Weighted cluster bounds for the spinless t–V model on the trellis lattice at n = 1/4

Spinless fermions move on an infinite two-dimensional lattice with sites A and B in each cell. Each cell's bonds, with the far end's cell offset in brackets, are of three types:
  α (legs): A–A(1,0), B–B(1,0), with t = 1
  β (rungs): A–B, with t = 1.5
  γ (between ladders): B–A(0,1), B–A(1,1), with t = 1
Each site has five bonds.

  H = Σ_bonds [−t T_ij + V n_i n_j],

with T_ij = c†_i c_j + h.c. and n_i = c†_i c_i. Here V = 2. There are n = 1/4 fermions per site, or 1/2 per cell, and e is the ground-state energy per site. How well do clusters of 2 to 14 sites bound e from below?

Bounds are rounded outwards (lower ones down, upper ones up), and a tiny safety margin can shift even round values. Unless stated otherwise, gaps and percentages come from the printed numbers.

Single bonds. Sharing each site's terms equally among its bonds writes H − μ Σ n_i, with μ = −5, as a sum of two-site operators h.
  α, 2 per cell: h = −T_12 + 2 n_1 n_2 + (n_1 + n_2). With N = 0 to 2 fermions the lowest levels are 0, 0 and 4.
  β, 1 per cell: h = −1.5 T_12 + 2 n_1 n_2 + (n_1 + n_2). The levels are 0, −0.5 and 4.
  γ, 2 per cell: the same h as α.
A cell has ⟨Σ n_i⟩ = 0.5, so e ≥ [2 × (0) − 0.5 + 2 × (0) − 5 × 0.5]/2 = −1.5000.

Upper bounds come from trial states. Uncorrelated sites, filled at random, have energy 0.3125. A Hartree–Fock state with about equal densities on all sites gives e ≤ −0.7005. Separate strips holding 22/25 of the bonds, in matrix-product states of bond dimension 50, give e ≤ −0.6687. A gap is the distance from a lower bound to −0.7005, relative to the energy 0.3125 + 0.7005 = 1.0130 gained over the uncorrelated sites.

Anderson's clusters. Averaging a ground state over the lattice's symmetries keeps its energy and gives equivalent terms equal means. All sites are equivalent. So if a cluster operator h has the same total coefficient, for each type of term, as one cell of H − μ Σ n_i, then 2e − 0.5μ = ⟨h⟩, which is at least the lowest level λ of h over all sectors of particle number. Each bound has its own best μ, and a cluster's means refer to a mixture of the lowest states of h with the right density. Several clusters (I, II, …) may share h, and then their λ add. In equal sharing, each of them counts once for every symmetric copy that it has per cell. The table gives the lower bound on e when each total is shared equally, and when the shares are optimized. Sites are named by position, so B10 is site B of cell (1,0).
row | sites | shape | bonds | largest sector | equal weights | optimized | gap | seconds
(a) | B00 A01 A11; A00 B00 A10 | triangle; path | 1α 2γ; 1α 1β | 3 | −1.5204 | −1.3751 | 67% | <0.1
(b) | A00 B00 B10 A11 | triangle, one dangling site | 1α 1β 2γ | 6 | −1.5264 | −1.3751 | 67% | <0.1
(c) | A00 B00 A10 B10 A11 | triangle, 4-ring | 2α 2β 2γ | 10 | −1.2101 | −1.1937 | 49% | <0.1
(d) | A00 B00 A01 B10 A11 | two triangles, one dangling site | 2α 1β 3γ | 10 | −1.2042 | −1.1431 | 44% | <0.1
(e) | B00 A01 B01 A11 B11 A12 | two triangles, 4-ring | 2α 2β 4γ | 20 | −1.1446 | −1.1301 | 42% | <0.1
(f) | B00 A01 B10 A11 B11 A21 | three triangles, one dangling site | 3α 1β 4γ | 20 | −1.0883 | −0.9672 | 26% | 0.1
(g) | A00 B00 A01 A10 B10 A11 A21 | three triangles, 4-ring | 4α 2β 4γ | 35 | −0.9884 | −0.9464 | 24% | 0.1
(h) | B00 A01 A10 B10 A11 B20 A21 | four triangles, one dangling site | 4α 1β 5γ | 35 | −1.1481 | −0.9580 | 25% | 0.2
(i) | A00 B00 A10 B10 A11 A20 B20 A21 | three triangles, two 4-rings | 5α 3β 4γ | 70 | −0.9764 | −0.9124 | 21% | 0.2
(j) | B00 A01 A10 B10 A11 B11 B20 A21 | four triangles, two dangling sites | 4α 2β 5γ | 70 | −1.0552 | −0.9083 | 21% | 0.2
(k) | A01 B01 B10 A11 B11 A12 A21 B21 A22 | four triangles, two 4-rings | 5α 3β 6γ | 126 | −0.9766 | −0.9032 | 20% | 0.5
(l) | B00 A01 B10 A11 B11 B20 A21 B21 A31 | five triangles, 4-ring | 6α 2β 6γ | 126 | −1.0033 | −0.8967 | 19% | 0.3
(m) | B00 A01 B01 B10 A11 B11 A12 A21 B21 A22 | six triangles, two 4-rings | 6α 3β 8γ | 252 | −0.9394 | −0.8786 | 18% | 0.5
(n) | B00 A01 A10 B10 A11 B11 B20 A21 B21 A31 | five triangles, 4-ring, one dangling site | 6α 3β 6γ | 252 | −0.9560 | −0.8711 | 17% | 0.5
(o) | B00 A01 B01 B10 A11 B11 A12 B20 A21 B21 A22 A32 | eight triangles, two 4-rings | 8α 3β 10γ | 924 | −0.9768 | −0.8599 | 16% | 2
(p) | B00 A01 A10 B10 A11 B11 A20 B20 A21 B21 B30 A31 | six triangles, two 4-rings | 8α 4β 7γ | 924 | −0.9602 | −0.8562 | 15% | 1
(q) | B00 A01 B01 B10 A11 B11 A12 B20 A21 B21 A22 A31 B31 A32 | ten triangles, three 4-rings | 10α 4β 12γ | 3432 | −0.9109 | −0.8402 | 14% | 5
(r) | B00 A01 A10 B10 A11 B11 A20 B20 A21 B21 B30 A31 B31 A41 | seven triangles, three 4-rings | 10α 5β 8γ | 3432 | −0.9432 | −0.8419 | 14% | 8
With equal weights (b), (h), (j), (k), (l), (o), (p) and (r) each lose to some smaller cluster. Optimized, (j) with 8 sites beats every equal-weight row. At equal size, optimized (j) beats (i), (n) beats (m) and (p) beats (o) despite having fewer bonds.

Number the sites as listed, from 1. Row (a) has bonds α 23, γ 12 13 in I and α 13, β 12 in II. Its optimized weights, at μ = −5.5, round to
  h on I = −0.3 T_23 − 2(T_12 + T_13)/2 + 1.33 n_2 n_3 + 4(n_1 n_2 + n_1 n_3)/2 + 2 n_1 + 2.6(n_2 + n_3)/2.
  h on II = −1.7 T_13 − 1.5 T_12 + 2.67 n_1 n_3 + 2 n_1 n_2 + 3.2 n_1 + 1.5 n_2 + 1.7 n_3.
With 0, 1, 2, … fermions the lowest levels are about 0.000, 0.000, 3.12, 9.93 on I; 0.000, 0.000, 2.15, 11.07 on II. The proved minima give e ≥ [−0.0001 − 0.0001 − 5.5 × 0.5]/2 = −1.3751.

Row (e) has bonds α 24 35, β 23 45, γ 12 14 36 56. Its optimized weights, at μ = −2.09, round to
  h = −2(T_24 + T_35)/2 − 1.5(T_23 + T_45)/2 − 2(T_12 + T_14 + T_36 + T_56)/4 + 4(n_2 n_4 + n_3 n_5)/2 + 2(n_2 n_3 + n_4 n_5)/2 + 4(n_1 n_2 + n_1 n_4 + n_3 n_6 + n_5 n_6)/4 + 0.8(n_1 + n_6)/2 + 3.38(n_2 + n_3 + n_4 + n_5)/4.
The levels are about 0.00, −1.215, −1.215, 0.44, 2.93, 7.58, 14.18. The proved minimum gives e ≥ [−1.2155 − 2.09 × 0.5]/2 ≥ −1.1303. A separate certificate, not shown, has less rounded coefficients, and its own minimum over all particle numbers gives −1.1301.

Row (f) has bonds α 13 24 46, β 45, γ 12 14 34 36. Its optimized weights, at μ = 0.24, round to
  h = −0.22 T_13 − 1.78(T_24 + T_46)/2 − 1.5 T_45 − 0.24(T_12 + T_36)/2 − 1.76(T_14 + T_34)/2 + 0.5 n_1 n_3 + 3.5(n_2 n_4 + n_4 n_6)/2 + 2 n_4 n_5 + 0.75(n_1 n_2 + n_3 n_6)/2 + 3.25(n_1 n_4 + n_3 n_4)/2 − 1.06(n_1 + n_3)/2 − 0.75(n_2 + n_6)/2 + 1.4 n_4 − 0.07 n_5.
The levels are about 0.00, −2.053, −2.056, −2.056, −1.92, −1.23, 9.52. The proved minimum gives e ≥ [−2.0564 + 0.24 × 0.5]/2 = −0.9682. A separate certificate with less rounded coefficients gives −0.9672.

Row (l) has bonds α 13 24 36 47 58 79, β 45 78, γ 12 14 34 37 67 69. In its certificate, at μ = −0.58, h is the sum over rows of the coefficient times the average of the operators.
operators | equal share | mean at equal shares (uncertified) | optimized coefficient, rounded
T_ij on α bonds, total −2:
  T_13, T_36 | 1/3 | 0.22 | −0.25
  T_24, T_79 | 1/3 | 0.47 | −0.44
  T_47 | 1/6 | 0.13 | −0.87
  T_58 | 1/6 | 0.24 | −0.44
T_ij on γ bonds, total −2:
  T_12, T_69 | 1/3 | 0.47 | 0.1
  T_14, T_67 | 1/3 | 0.51 | −0.92
  T_34, T_37 | 1/3 | 0.26 | −1.18
n_i n_j on α bonds, total 4:
  n_1 n_3, n_3 n_6 | 1/3 | 0.01 | 0.63
  n_2 n_4, n_7 n_9 | 1/3 | 0.01 | 1.76
  n_4 n_7 | 1/6 | 0.09 | 1.55
  n_5 n_8 | 1/6 | 0.03 | 0.06
n_i n_j on γ bonds, total 4:
  n_1 n_2, n_6 n_9 | 1/3 | 0.0007 | 0.14
  n_1 n_4, n_6 n_7 | 1/3 | 0.02 | 2.45
  n_3 n_4, n_3 n_7 | 1/3 | 0.02 | 1.41
n_i, total 1.16:
  n_1, n_6 | 2/9 | 0.26 | −0.13
  n_2, n_9 | 2/9 | 0.22 | −0.24
  n_3 | 1/9 | 0.12 | −0.06
  n_4, n_7 | 2/9 | 0.33 | 1.23
  n_5, n_8 | 2/9 | 0.26 | 0.36
The terms that leave no choice add −1.5(T_45 + T_78)/2 + 2(n_4 n_5 + n_7 n_8)/2.
The levels are about 0.00, −1.472, −1.502, −1.507, −1.472, −1.32, −0.67, 0.05, 4.16, 11.16. The proved minimum gives e ≥ [−1.5069 − 0.58 × 0.5]/2 ≥ −0.8985. A separate certificate with less rounded coefficients gives −0.8967. Equal weights let ⟨T_24⟩ exceed ⟨T_47⟩ by 0.34, and the optimum brings both to about 0.29.

Reweighting (l) gains 0.1066, or 35% of its gap at equal weights. By the unrounded bounds of separate runs, reweighting only T_ij gives 59% of that gain, only n_i n_j gives 40% and only n_i gives 30%. Reweighting all but T_ij gives 68%, all but n_i n_j gives 90% and all but n_i gives 86%.

The gap 0.1962 of (l) splits among the terms of H by the difference of their uncertified means:
term | coefficient per site | mean in the bound | in the best trial state | part of the gap
T_ij on α bonds | −1 | 0.2909 | 0.3000 | −0.009
T_ij on β bonds | −0.75 | 0.4038 | 0.2505 | 0.115
T_ij on γ bonds | −1 | 0.4017 | 0.3889 | 0.013
n_i n_j on α bonds | 2 | 0.0283 | 0.0400 | 0.023
n_i n_j on β bonds | 1 | 0.0121 | 0.0468 | 0.035
n_i n_j on γ bonds | 2 | 0.0150 | 0.0247 | 0.019

Result: −0.8402 ≤ e ≤ −0.7005, a gap of 14%. The lower bound comes from row (q), by a separate certificate that is not shown.